A particle in a wavy disc with the harmonics 1, 4 and 6

A hard wall follows (0.8ρ cos t, ρ sin t), with ρ = 1 + 0.2 cos t − 0.1 cos 4t − 0.02 cos 6t. Bound the lowest eigenvalue λ of the continuum −∇² inside.

Bounds, including those on the sums u and v, are rounded outwards (lower ones down, upper ones up). Percentages come from the printed bounds.

The area is 0.82016π, so Faber–Krahn gives λ ≥ 7.051. In polar coordinates, these two sums solve −∇²ψ = k²ψ exactly, for k = 2.7 and 2.82:

u = J₀(2.7r) + 0.49 J₁(2.7r) cos θ − 0.43 J₂(2.7r) cos 2θ + 0.22 J₃(2.7r) cos 3θ − 2.4 J₄(2.7r) cos 4θ + 3.2 J₅(2.7r) cos 5θ − 7.8 J₆(2.7r) cos 6θ
v = J₀(2.82r) + 0.6 J₁(2.82r) cos θ − 0.5 J₂(2.82r) cos 2θ + 0.19 J₃(2.82r) cos 3θ − 2 J₄(2.82r) cos 4θ + 2.4 J₅(2.82r) cos 5θ − 5.6 J₆(2.82r) cos 6θ

Along the part of the wall that symmetry doesn't repeat, with each term rounded to three decimals and left out if that gives zero:

t | r, θ | u on the wall | v on the wall
0° | 0.864, 0.0° | 0.038 + 0.262 − 0.180 + 0.041 − 0.140 + 0.046 − 0.022 = 0.045 | −0.016 + 0.307 − 0.218 + 0.039 − 0.135 + 0.042 − 0.021 = −0.002
15° | 0.932, 18.5° | −0.056 + 0.229 − 0.154 + 0.027 − 0.050 − 0.003 + 0.012 = 0.005 | −0.109 + 0.264 − 0.184 + 0.026 − 0.048 − 0.003 + 0.011 = −0.043
30° | 1.062, 35.8° | −0.212 + 0.154 − 0.065 − 0.019 + 0.221 − 0.114 + 0.057 = 0.022 | −0.258 + 0.166 − 0.077 − 0.018 + 0.211 − 0.103 + 0.052 = −0.027
45° | 1.124, 51.3° | −0.272 + 0.100 + 0.046 − 0.062 + 0.297 − 0.033 − 0.058 = 0.018 | −0.312 + 0.102 + 0.053 − 0.058 + 0.281 − 0.030 − 0.053 = −0.017
60° | 1.078, 65.2° | −0.228 + 0.076 + 0.135 − 0.062 + 0.046 + 0.100 − 0.065 = 0.002 | −0.273 + 0.082 + 0.158 − 0.058 + 0.044 + 0.091 − 0.059 = −0.015
75° | 0.990, 77.9° | −0.130 + 0.046 + 0.183 − 0.032 − 0.146 + 0.073 + 0.014 = 0.008 | −0.181 + 0.052 + 0.218 − 0.030 − 0.140 + 0.066 + 0.013 = −0.002
90° | 0.920, 90.0° | −0.040 + 0.191 − 0.173 + 0.032 = 0.010 | −0.094 + 0.229 − 0.167 + 0.029 = −0.003
105° | 0.887, 102.1° | 0.005 − 0.054 + 0.169 + 0.026 − 0.102 − 0.045 + 0.008 = 0.007 | −0.050 − 0.062 + 0.204 + 0.024 − 0.098 − 0.041 + 0.007 = −0.016
120° | 0.887, 114.8° | 0.005 − 0.107 + 0.120 + 0.042 + 0.024 − 0.043 − 0.022 = 0.019 | −0.049 − 0.125 + 0.145 + 0.040 + 0.024 − 0.039 − 0.020 = −0.024
135° | 0.868, 128.7° | 0.032 − 0.163 + 0.040 + 0.037 + 0.129 + 0.011 − 0.014 = 0.072 | −0.022 − 0.191 + 0.048 + 0.035 + 0.124 + 0.010 − 0.013 = −0.009
150° | 0.766, 144.2° | 0.184 − 0.227 − 0.050 + 0.009 + 0.074 + 0.026 + 0.009 = 0.025 | 0.132 − 0.273 − 0.061 + 0.009 + 0.072 + 0.024 + 0.009 = −0.088
165° | 0.617, 161.5° | 0.418 − 0.267 − 0.094 − 0.010 − 0.011 + 0.001 = 0.037 | 0.375 − 0.330 − 0.116 − 0.010 − 0.011 + 0.001 = −0.091
180° | 0.544, 180.0° | 0.529 − 0.271 − 0.096 − 0.013 − 0.026 − 0.005 − 0.002 = 0.116 | 0.493 − 0.337 − 0.120 − 0.012 − 0.026 − 0.005 − 0.001 = −0.008

A fine grid with a bound on the second derivative proves u ≥ 0.0015 and v ≤ −0.0013 on the whole wall. As v(0) = 1, a nodal domain of v lies inside, so λ ≤ 2.82² = 7.9524. If u were negative somewhere inside, that nodal domain would have the level 2.7², and so by Faber–Krahn an area of at least 0.7933π. For r ≤ 0.2, |Jₘ(x)| ≤ (x/2)ᵐ/m! gives u ≥ J₀(0.54) − 0.150 > 0. The remaining area 0.78016π is too small. So u is positive, and by Barta λ ≥ 2.7² = 7.29. Linear programs for the coefficients, which must leave a margin for the gaps in the grid, give:

highest order | lower | upper | gap/upper | time
0 | 4.57 | none found | – | 0.2 s
1 | 5.6 | 11.2 | 50% | 0.4 s
2 | 5.97 | 9.13 | 35% | 0.3 s
4 | 7.04 | 8.16 | 14% | 0.5 s
7 | 7.33 | 7.87 | 6.9% | 0.7 s
11 | 7.47 | 7.72 | 3.2% | 1.0 s
17 | 7.53 | 7.67 | 1.8% | 1.4 s

The best lower bound, 7.53, beats Faber–Krahn by 6.8%.